Relaxation rate of a birth–death process with pairwise autocatalysis

A count n = 0, 1, 2, … rises by one at rate b(n) = 8 + 2n + 0.2n(n − 1) (inflow + division + pairwise autocatalysis) and falls by one at rate d(n) = 4n + 0.02n(n − 1)(n − 2) (decay + three-body loss). Bound the generator's gap Δ, with no cut-off on n.

Bounds are rounded outwards (lower ones down, upper ones up), and the constant B in Hardy's inequality is rounded up. Percentages come from the printed bounds.

For any observable f, the differences f(n+1) − f(n) decay under a tridiagonal matrix whose row n is −d(n), a(n) = b(n) + d(n+1), −b(n+1). Constants drop out, so its lowest level is Δ. A positive trial vector with successive ratios v(n) gives Chen's Barta-type bound Δ ≥ inf κ(n), κ = a(n) − d(n)/v(n−1) − b(n+1)v(n).
With v = 1, κ = 0.06n² − 0.46n + 2, and runs 2, 1.6, 1.32, 1.16, 1.12, 1.2, 1.4, …. Its least value is at n = 4, so Δ ≥ 28/25.

From π(n+1)/π(n) = b(n)/d(n+1), the equilibrium π runs 0.052, 0.10, 0.13, 0.13, 0.12, 0.11, 0.088, 0.071, 0.056, 0.043, 0.032, 0.023, 0.016, 0.011, 0.0071, 0.0045, 0.0027, …, with median 4. Hardy's inequality gives Δ ≥ 1/(4B), where B is the largest product of a tail's probability and the resistance Σ1/(πb) between it and the median. From the unrounded π, the largest on each side are 0.155 × 2.09 for n ≤ 1 and 0.269 × 1.31 for n ≥ 7. So Δ ≥ 1/(4 × 0.353) ≥ 0.708.

To force κ ≥ x, take p(n) = b(n+1)v(n) from the pivots p(n) = a(n) − x − b(n)d(n)/p(n−1):
n | b | d | a | p at x = 1.87, rounded down | at 1.89, up
0 | 8 | 0 | 12 | 10.13 | 10.11
1 | 10 | 4 | 18 | 12.18 | 12.16
2 | 12.4 | 8 | 24.52 | 14.5 | 14.48
3 | 15.2 | 12.12 | 31.68 | 17.1 | 17.07
4 | 18.4 | 16.48 | 39.6 | 19.99 | 19.95
5 | 22 | 21.2 | 48.4 | 23.19 | 23.14
6 | 26 | 26.4 | 58.2 | 26.73 | 26.65
7 | 30.4 | 32.2 | 69.12 | 30.62 | 30.5
8 | 35.2 | 38.72 | 81.28 | 34.89 | 34.71
9 | 40.4 | 46.08 | 94.8 | 39.57 | 39.28
10 | 46 | 54.4 | 109.8 | 44.69 | 44.21
11 | 52 | 63.8 | 126.4 | 50.29 | 49.47
12 | 58.4 | 74.4 | 144.72 | 56.45 | 55
13 | 65.2 | 86.32 | 164.88 | 63.31 | 60.67
14 | 72.4 | 99.68 | 187 | 71.13 | 66.16
15 | 80 | 114.6 | 211.2 | 80.43 | 70.74
16 | 88 | 131.2 | 237.6 | 92.18 | 72.5
17 | 96.4 | 149.6 | 266.32 | 108 | 65.52
18 | 105.2 | 169.92 | 297.48 | – | 22.77
19 | 114.4 | 192.28 | 331.2 | – | −636.7
As p(17) ≥ b(18), continue with v = 1. Then κ(18 + j) − 1.87 ≥ 0.06j² + 1.7j + 11.29 ≥ 0, so Δ ≥ 1.87. The pivot −636.7 shows that a finite block has a level at or below 1.89, so Δ ≤ 1.89.

The same two tests, with x optimized:
pivots kept | tail v | Δ ≥ | Δ ≤ | width over the best upper bound | seconds
4 | 1 | 1.11 | 4.78 | 195% | 0.04
8 | 1 | 1.35 | 2.70 | 72% | 0.04
12 | 1 | 1.72 | 2.08 | 19% | 0.05
15 | 1 | 1.849 | 1.934 | 4.5% | 0.05
19 | 1 | 1.8784 | 1.8859 | 0.40% | 0.04
23 | 1 | 1.88043 | 1.88081 | 0.020% | 0.04
27 | 1 | 1.88051 | 1.88053 | 0.0011% | 0.05

So 1.88051 ≤ Δ ≤ 1.88053, a width of 0.0011% of the upper bound. Hardy reaches 38% of that bound, and v = 1 reaches 60%. The test function n has ⟨b⟩/Var n ≈ 23.52/11.32, about 1.10 times that bound (uncertified).